Ground-state bootstrap of two planar rotors with nematic coupling

The angles φⱼ have period 2π, and nⱼ = −i ∂/∂φⱼ has no cut-off. H = n₁² + n₂² + V, with
  V = 2 cos 2φ₁ + 2 cos(φ₁ − φ₂) − 4 cos(2φ₁ − 2φ₂).
Bound the ground energy E₀ on both sides.

Bounds are rounded outwards (lower ones down, upper ones up). Gaps and growth factors come from the printed numbers.

The ground state is invariant under (φ₁, φ₂) → (−φ₁, −φ₂) and (φ₁, φ₂) → (φ₁ + π, φ₂ + π). For an angle θ, write i[H, θ] = 2κm with [θ, m] = i, and V′ = i[m, V]. The stationarity of m sin tθ is the recursion 2κt⟨m cos tθ m⟩ = ⟨V′ sin tθ⟩ − ½κt³⟨cos tθ⟩. For instance, at t = 1:
  θ = 2φ₁: κ = 4, m = 0.5n₁, V′ = −2 sin 2φ₁ − sin(φ₁ − φ₂) + 4 sin(2φ₁ − 2φ₂)
    ⟨m cos θ m⟩ = (−2 − 4⟨cos 2φ₁⟩ − ⟨cos(φ₁ + φ₂)⟩ + 4⟨cos 2φ₂⟩ + 2⟨cos 4φ₁⟩ + ⟨cos(3φ₁ − φ₂)⟩ − 4⟨cos(4φ₁ − 2φ₂)⟩)/16
  θ = 2φ₁ − 2φ₂: κ = 8, m = 0.25n₁ − 0.25n₂, V′ = −sin 2φ₁ − sin(φ₁ − φ₂) + 4 sin(2φ₁ − 2φ₂)
    ⟨m cos θ m⟩ = (4 − ⟨cos(φ₁ − φ₂)⟩ − ⟨cos 2φ₂⟩ − 8⟨cos(2φ₁ − 2φ₂)⟩ + ⟨cos(4φ₁ − 2φ₂)⟩ + ⟨cos(3φ₁ − 3φ₂)⟩ − 4⟨cos(4φ₁ − 4φ₂)⟩)/32
  θ = φ₁ − φ₂: κ = 2, m = 0.5n₁ − 0.5n₂, V′ = −2 sin 2φ₁ − 2 sin(φ₁ − φ₂) + 8 sin(2φ₁ − 2φ₂)
    ⟨m cos θ m⟩ = −0.25 − 0.25⟨cos(φ₁ + φ₂)⟩ + 0.75⟨cos(φ₁ − φ₂)⟩ + 0.25⟨cos(3φ₁ − φ₂)⟩ + 0.25⟨cos(2φ₁ − 2φ₂)⟩ − ⟨cos(3φ₁ − 3φ₂)⟩

For a real periodic F, H is the local energy ε = (H exp F)/exp F plus a positive form in the operators ∂ⱼ − ∂ⱼF. Take
  F = −0.26 cos 2φ₁ − 1.05 cos(φ₁ − φ₂) + 0.14 cos(2φ₁ − 2φ₂)
  ∂₁F = 0.52 sin 2φ₁ + 1.05 sin(φ₁ − φ₂) − 0.28 sin(2φ₁ − 2φ₂)
  ∂₂F = −1.05 sin(φ₁ − φ₂) + 0.28 sin(2φ₁ − 2φ₂)
  ε = −1.3161 + 0.96 cos 2φ₁ − 0.546 cos(φ₁ + φ₂) + 0.488 cos(φ₁ − φ₂) + 0.1456 cos 2φ₂ + 0.1352 cos 4φ₁ + 0.546 cos(3φ₁ − φ₂) − 1.7775 cos(2φ₁ − 2φ₂) − 0.1456 cos(4φ₁ − 2φ₂) − 0.588 cos(3φ₁ − 3φ₂) + 0.0784 cos(4φ₁ − 4φ₂)
A sum of squares proves ε ≥ −4, so E₀ ≥ −4. With more harmonics,
  F = −0.23 cos 2φ₁ + 0.32 cos(φ₁ + φ₂) − 1.19 cos(φ₁ − φ₂) − 0.03 cos(3φ₁ − φ₂) + 0.24 cos(2φ₁ − 2φ₂) + 0.04 cos(3φ₁ − 3φ₂)
  ε = −1.8736 + 0.9372 cos 2φ₁ + 0.1502 cos(φ₁ + φ₂) + 0.753 cos(φ₁ − φ₂) + 0.2352 cos 2φ₂ + 0.0866 cos 4φ₁ − 0.1472 cos(3φ₁ + φ₂) + 0.2474 cos(3φ₁ − φ₂) + 0.1024 cos(2φ₁ + 2φ₂) − 0.3591 cos(2φ₁ − 2φ₂) + 0.0552 cos(φ₁ − 3φ₂) + 0.0414 cos(5φ₁ − φ₂) − 0.078 cos(4φ₁ − 2φ₂) − 0.4224 cos(3φ₁ − 3φ₂) + 0.0045 cos(6φ₁ − 2φ₂) − 0.1128 cos(5φ₁ − 3φ₂) − 0.0552 cos(4φ₁ − 4φ₂) − 0.0144 cos(6φ₁ − 4φ₂) + 0.1152 cos(5φ₁ − 5φ₂) + 0.0144 cos(6φ₁ − 6φ₂)
Now ε ≥ −3.26, so E₀ ≥ −3.26.

At level L, an operator O combines products of up to L of V's exponentials, and of up to L − 1 with one nⱼ. Every state has ⟨O†O⟩ ≥ 0, and the ground state is stationary and has ⟨O†[H, O]⟩ ≥ 0 too. The least and greatest ⟨H⟩ that they allow bound E₀, by exactly checked semidefinite duals. The gap is from the lower bound to the best trial energy, relative to the energy gained from V, −E₀ ≈ 2.92.

L | operators | lower, from ⟨O†O⟩ alone | lower | upper | gap | seconds
1 | 9 | −3.46 | −3.25 | none | 0.11 | 0.07
2 | 35 | −2.948 | −2.9274 | 1.42 | 0.0029 | 0.4
3 | 85 | −2.9238 | −2.9189691 | 0.14 | 2.4×10⁻⁶ | 6

Trial states give E₀ ≤ −2.33 (a product state) and E₀ ≤ −2.9189622 (all |nⱼ| ≤ 15). With constraints left out at level 2:

restriction | lower | distance from the best trial energy grows by
no exponential multiplies an nⱼ | −2.966 | ×5.6
only multiples of one term's angle | −2.947 | ×3.3
no product of two exponentials | −2.964 | ×5.3
no new operator uses 2φ₁ | −3.07 | ×18
no new operator uses 2φ₁ − 2φ₂ | −2.964 | ×5.3

The constraints bound other means too. The last two columns are uncertified.

mean of | certified at level 2, with ⟨H⟩ ≤ the trial energy | an optimum of ⟨O†O⟩ ≥ 0 at level 1 | product state
cos(2φ₁ − 2φ₂) | [0.537, 0.548] | 0.61 | 0.42
cos(φ₁ − φ₂) | [−0.855, −0.831] | −0.69 | −0.80
cos 2φ₁ | [−0.564, −0.509] | −0.59 | −0.68
n₁² | [1.083, 1.173] | 0.83 | 1.29
n₁n₂ | [−0.634, −0.575] | −0.44 | 0 within 10⁻⁴
n₂² | [0.858, 0.928] | 0.69 | 0.99

Second-order perturbation theory gives −2.500, which is provably too high. The harmonic approximation min V + ½Σω, with min V ≈ −8 and ω ≈ 2.67, 8.99, gives −2.17, which is provably too high.